Finite-size gap criteria for a 6-state chain with a matrix-product ground state

On an infinite chain with the states |0⟩, |1⟩, |2⟩, |3⟩, |4⟩, |5⟩, Ω has amplitudes ⋯A(s₁)A(s₂)⋯, where
A(0) = [[1,0,0], [0,0,0], [0,0,0]]
A(1) = [[0,0,0], [0,0,0], [2,0,0]]
A(2) = [[0,0,1], [0,0,0], [0,0,0]]
A(3) = [[1,0,0], [1,−1,0], [0,0,0]]
A(4) = [[0,0,1], [0,0,1], [0,0,0]]
A(5) = [[1,−2,0], [0,0,0], [0,0,−1]]
In H = Σhᵢ, each h projects 2 adjacent sites on the kernel of their density matrix in Ω. Bound the bulk gap Δ.

All bounds are rounded outwards (lower ones down, upper ones up). The percentage width comes from the printed bounds, as does the percentage after “at least”, which is rounded down.

The entries of A(s₁)A(s₂) give the 2-site states that occur in Ω:
(1,1): |00⟩ + |03⟩ + |05⟩ + 2|21⟩ + |30⟩ + |33⟩ + |35⟩ + 2|41⟩ + |50⟩ − |53⟩ + |55⟩
(1,2): −2|05⟩ − 2|35⟩ + 2|53⟩ − 2|55⟩
(1,3): |02⟩ + |04⟩ − |25⟩ + |32⟩ + |34⟩ − |45⟩ + |52⟩ − |54⟩
(2,1): |30⟩ + |35⟩ + 2|41⟩
(2,2): |33⟩ − 2|35⟩
(2,3): |32⟩ − |45⟩
(3,1): 2|10⟩ + 2|13⟩ + 2|15⟩ − 2|51⟩
(3,2): −4|15⟩
(3,3): 2|12⟩ + 2|14⟩ + |55⟩
They span 9 of 36 dimensions. Products of length 2 span all 3×3 matrices and 3 sites have exactly 9 zero-energy states. So on any longer stretch those differ only by their end indices, and Ω is the infinite chain's only one. The range of h is the orthogonal complement, spanned by these vectors:
|01⟩; |11⟩; |20⟩; |22⟩; |23⟩; |24⟩; |31⟩; |40⟩; |42⟩; |43⟩; |44⟩
|00⟩ − |03⟩; |00⟩ − |50⟩; |05⟩ + |53⟩; |12⟩ − |14⟩; |03⟩ − |21⟩ + |50⟩; 2|30⟩ − |41⟩; |05⟩ + |12⟩ − |53⟩ − 2|55⟩; |00⟩ + |05⟩ + |30⟩ − 2|33⟩ − |35⟩
|02⟩ − |04⟩; |02⟩ + |25⟩; |02⟩ − |34⟩; |02⟩ − |52⟩; |02⟩ + |54⟩
|10⟩ − |13⟩; |10⟩ + |51⟩
|32⟩ + |45⟩

H² is H plus anticommutators, and only those of overlapping terms can be negative. Projectors obey {h₁,h₂} ≥ −c(h₁ + h₂), where c² is the largest eigenvalue x < 1 of h₁h₂. Its distinct blocks with such an x above 0:
On the 59 states connected to |000⟩ h₁ and h₂ have ranks 38 and 38; x = 0.637
On the 31 states connected to |001⟩ h₁ and h₂ have ranks 20 and 22; x = 0.451
On the 66 states connected to |002⟩ h₁ and h₂ have ranks 50 and 50; x = 0.465
On the 16 states connected to |022⟩ h₁ and h₂ have ranks 14 and 15; (18x − 1)(x − 1)¹³ = 0; x = 1/18
On the 3 states connected to |110⟩ h₁ and h₂ have ranks 2 and 2; (3x − 1)(x − 1) = 0; x = 1/3
On the 8 states connected to |322⟩ h₁ and h₂ have ranks 6 and 7; (6x − 1)(x − 1)⁵ = 0; x = 1/6
So c ≤ 0.799: H² ≥ (1 − 2c)H has coefficient −0.598 and fails.

Finite-size criteria. Let εₘ be the least nonzero level of m consecutive terms. Here ε₃ ≥ 0.2243, so for weights wⱼ the translates of (Σwⱼhⱼ)² sum to at least ε₃(Σwⱼ)²H/3, by Cauchy–Schwarz. That sum counts the products of terms n apart with weight qₙ = Σwⱼwⱼ₊ₙ. Compared with q₁H², it lacks only products of commuting terms, which are ≥ 0, and h² = h bounds its excess.
Knabe's flat weights: w = (1, 1, 1), q = (3, 2, 1), so 2H² + H ≥ (3²/3)·0.2243H, which is empty unless ε₃ > 1/3.
Gosset and Mozgunov's j(m + 1 − j): w = (3, 4, 3), q = (34, 24, 9), so 24H² + 10H ≥ (10²/3)·0.2243H, which is empty unless ε₃ > 3/10.

The transfer map E(X) = ΣA(s)XA(s)ᵀ is [[3,−2,−2,4,2], [1,−1,0,0,1], [1,0,−1,0,1], [1,−1,−1,1,1], [4,0,0,0,1]] on X₁₁,X₁₂,X₂₁,X₂₂,X₃₃ and [[−1,2], [0,0]] on X₁₃,X₂₃ (likewise transposed). From (x + 1)⁵x²(x − 1)(x − 5) = 0 its top eigenvalue is λ = 5, with left eigenvector L = [[2,−1,0], [−1,2,0], [0,0,1]] and right R = [[3,1,0], [1,1,0], [0,0,3]]. The next in modulus is 1, so the correlation length is 0.621.

One site has density matrix [[6,0,0,4,0,2], [0,12,0,0,0,0], [0,0,6,0,3,0], [4,0,0,6,0,0], [0,0,3,0,6,0], [2,0,0,0,0,9]]/45. A single mode Σₓe^(ikx)(Oₓ − ⟨O⟩)Ω is orthogonal to Ω, so Δ is at most its energy f/S, where f and S are the Fourier sums over all x of ⟨O₀†HOₓ⟩ and of the connected Cₓ = ⟨O₀†Oₓ⟩. The 9 best distinct bounds from the |s⟩⟨t|, with k the best multiple of π/2 or π/3 for each O:
O | ⟨O⟩ | C₀, C₁, C₂ | f | k | S | Δ ≤
|1⟩⟨0| | 0 | 2/15, 0, 0 | 0.1464 + (8/225) cos k | π | 2/15 | 0.832
|1⟩⟨1| | 4/15 | 44/225, −16/225, 16/1125 | 0.153 − (16/225) cos k | π | 28/75 | 0.601
|2⟩⟨2| | 2/15 | 26/225, −4/225, 4/1125 | 0.1471 − (4/225) cos k | π | 4/25 | 1.04
|4⟩⟨2| | 1/15 | 29/225, −1/225, 7/1125 | 0.142 | π | 34/225 | 0.940
|4⟩⟨4| | 2/15 | 26/225, −4/225, 4/1125 | 0.10644 | π | 4/25 | 0.666
|5⟩⟨0| | 2/45 | 266/2025, 14/2025, −2/10125 | 53198/388275 + (46822/1164825) cos k | π | 53/450 | 0.823
|5⟩⟨2| | 0 | 2/15, −2/75, 2/375 | 0.109 − 0.0169 cos k | π | 1/5 | 0.630
|5⟩⟨3| | 0 | 2/15, −1/75, 4/1125 | 0.1499 − 0.01016 cos k | π | 37/216 | 0.935
|5⟩⟨4| | 0 | 2/15, 1/75, −1/375 | 0.1426 + 0.02600 cos k | π/2 | 9/65 | 1.03
Optimizing a plane wave of one tensor B that replaces the A's on 1, 2 sites (45, 270 parameters, 0.2 s) gives Δ ≤ 0.348, 0.324 at k = 0.

The lower bounds from each length follow, but no length makes a finite-size criterion positive. A semidefinite program also finds a γ for which H² − γH splits into positive m-term pieces and positive distant products, so Δ ≥ γ.
m | largest matrix | εₘ ≥ | unknowns in the program | γ | seconds
2 | 66 | 0.2018 | 66 | 0.0470 | 0.2
3 | 352 | 0.2243 | 4216 | 0.300 | 35

So 0.300 ≤ Δ ≤ 0.324, a width of 7.4% of the upper bound. The level ε₃ ≤ 0.2244, with 8, 51, 41% of its energy on successive terms, lies at least 25% below Δ: the ends put it inside the bulk gap.

Multiplying A(0) by t and rebuilding h gives these brackets, from γ on 2 terms and B on 1 site:
t | correlation length | Δ
1/3 | 0.828 | 0 to 0.134
1/2 | 0.788 | 0 to 0.183
1 | 0.621 | 0.0470 to 0.348
2 | 0.504 | 0.330 to 0.488
3 | 0.406 | 0.475 to 0.596